Ising model on the sodalite net, with J₁, J₃ and h

The infinite sodalite net has sites (2,1,0), (1,2,0), (2,0,1), (0,2,1), (1,0,2), (0,1,2), repeated with periods (2,2,2), (2,−2,2) and (−2,2,2), with metric R² = x² + y² + z². Each site has a spin σ = ±1, and H = Σ J σᵢσⱼ − Σ h σᵢ, counting each pair once, with couplings labelled by symmetry class.

class | R² | example | pairs per site
1 | 2 | (2,1,0) to (1,2,0) | 2
3 | 6 | (1,2,0) to (2,0,1) | 4

Bound the ground-state energy per site, E₀, for (J₁, J₃, h) = (2, 1, 1), (−3, 1, 1) and (−3, 1, 3).

With spatial averages M = ⟨σ⟩ and C = ⟨σᵢσⱼ⟩, the energy per site is E = 2J₁C₁ + 4J₃C₃ − hM. An inequality that holds in every state of a small cluster can be averaged over all the cluster's symmetry images. That makes it a linear constraint on these moments in any configuration, periodic or not. Below, a, b, c, … are the values on a cluster's sites, in order, and brackets give the classes of their pairs. Each step adds a constraint that the last optimum violates, and minimizes E again. The steps were picked from a wider search, with the final certificate known.

For (2, 1, 1), E = −M + 4C₁ + 4C₃. Term by term, E ≥ −9 at the moments (M, C₁, C₃) = (1, −1, −1).
On the pair a (2,1,0), b (1,2,0) [in class 1], L₁ = ⟨(1−a)(1−b)⟩ = 1 − 2M + C₁ ≥ 0. It was −2 at the last optimum; now linear programming gives E ≥ −8 at (0, −1, −1).
On the triangle a (2,1,0), b (1,2,0), c (2,0,1) [ab, ac in class 1; bc in 3], ⟨(a+b+c)²⟩ = 3 + 4C₁ + 2C₃ ≥ 1, as the sum is odd, so L₂ = 1 + 2C₁ + C₃ ≥ 0. It was −2; now E ≥ −9/2 at (1/2, 0, −1).
On (1,2,0), (2,0,1) [in class 3], L₃ = ⟨(1−a)(1−b)⟩ = 1 − 2M + C₃ ≥ 0. It was −1; now E ≥ −4 at (0, 0, −1).
On (1,2,0), (2,0,1), (0,1,2) [all pairs in class 3], (a+b+c)² ≥ 1 gives L₄ = 1 + 3C₃ ≥ 0. It was −2; now E ≥ −3 at (1/3, −1/3, −1/3).
The certificate is E + 3 = (1/2)L₁ + (7/4)L₂ + (3/4)L₄, in which no term is negative. From above, a search of periodic cells suggests σ = −1 only where y ≡ 1 mod 2 (6-site cell). Per cell 8 of 12 and 16 of 24 pairs are antiparallel, which matches the optimum, so E₀ = −3.
Relative to the ordering energy (a uniformly random configuration’s energy minus this one’s), 3, the gap went 200%, 167%, 50%, 33%, 0, and dropping one constraint reopens it to 78% (L₂) or 33% (L₄). Dropping just L₁ costs nothing. For general couplings the multipliers are h/2 on L₁, (4J₁ − h)/4 on L₂ and (16J₃ + h − 4J₁)/12 on L₄. Varying h alone, the proof holds for 0 ≤ h ≤ 8.

For (−3, 1, 1), E = −M − 6C₁ + 4C₃. With L₁ to L₄, E ≥ −23/3 at (1/3, 1, −1/3).
On the sites of L₂, (b+c−a)² ≥ 1 gives L₅ = 1 − 2C₁ + C₃ ≥ 0. It was −4/3; now E ≥ −11/3 at (1/3, 1/3, −1/3).
The certificate is E + 11/3 = (1/2)L₃ + (1/6)L₄ + 3L₅. Take σ = −1 only where z ≡ 0 mod 4 (12-site cell). Per cell 8 of 24 and 32 of 48 pairs are antiparallel, which matches the optimum, so E₀ = −11/3.
Relative to the ordering energy, 11/3, the gap went 109%, 0, and dropping one constraint reopens it to 9.1% (L₃), 9.1% (L₄) or 109% (L₅). As M = 1/3 − (1/2)L₃ + (1/6)L₄, any configuration within ε of E₀ has 1/3 − ε ≤ M ≤ 1/3 + ε.

For (−3, 1, 3), E = −3M − 6C₁ + 4C₃. With L₁ to L₅, E ≥ −5 at (1, 1, 1).
The certificate is E + 5 = (3/2)L₃ + (5/2)L₅ + (1 − C₁). Take σ = +1 everywhere. Per cell 0 of 12 and 0 of 24 pairs are antiparallel, which matches the optimum, so E₀ = −5.
Relative to the ordering energy, 5, dropping one constraint reopens the gap to 6.7% (L₃) or 67% (L₅). For general couplings the multipliers are h/2 on L₃, (8J₃ − h)/2 on L₅ and h − 2J₁ − 8J₃ on (1 − C₁). Varying h alone, the proof holds for 2 ≤ h ≤ 8. Below 2 the structure is beaten by σ = −1 only where z ≡ 0 mod 4 (12-site cell), with moments (1/3, 1/3, −1/3).

The searches whose results were kept took 0.7 s.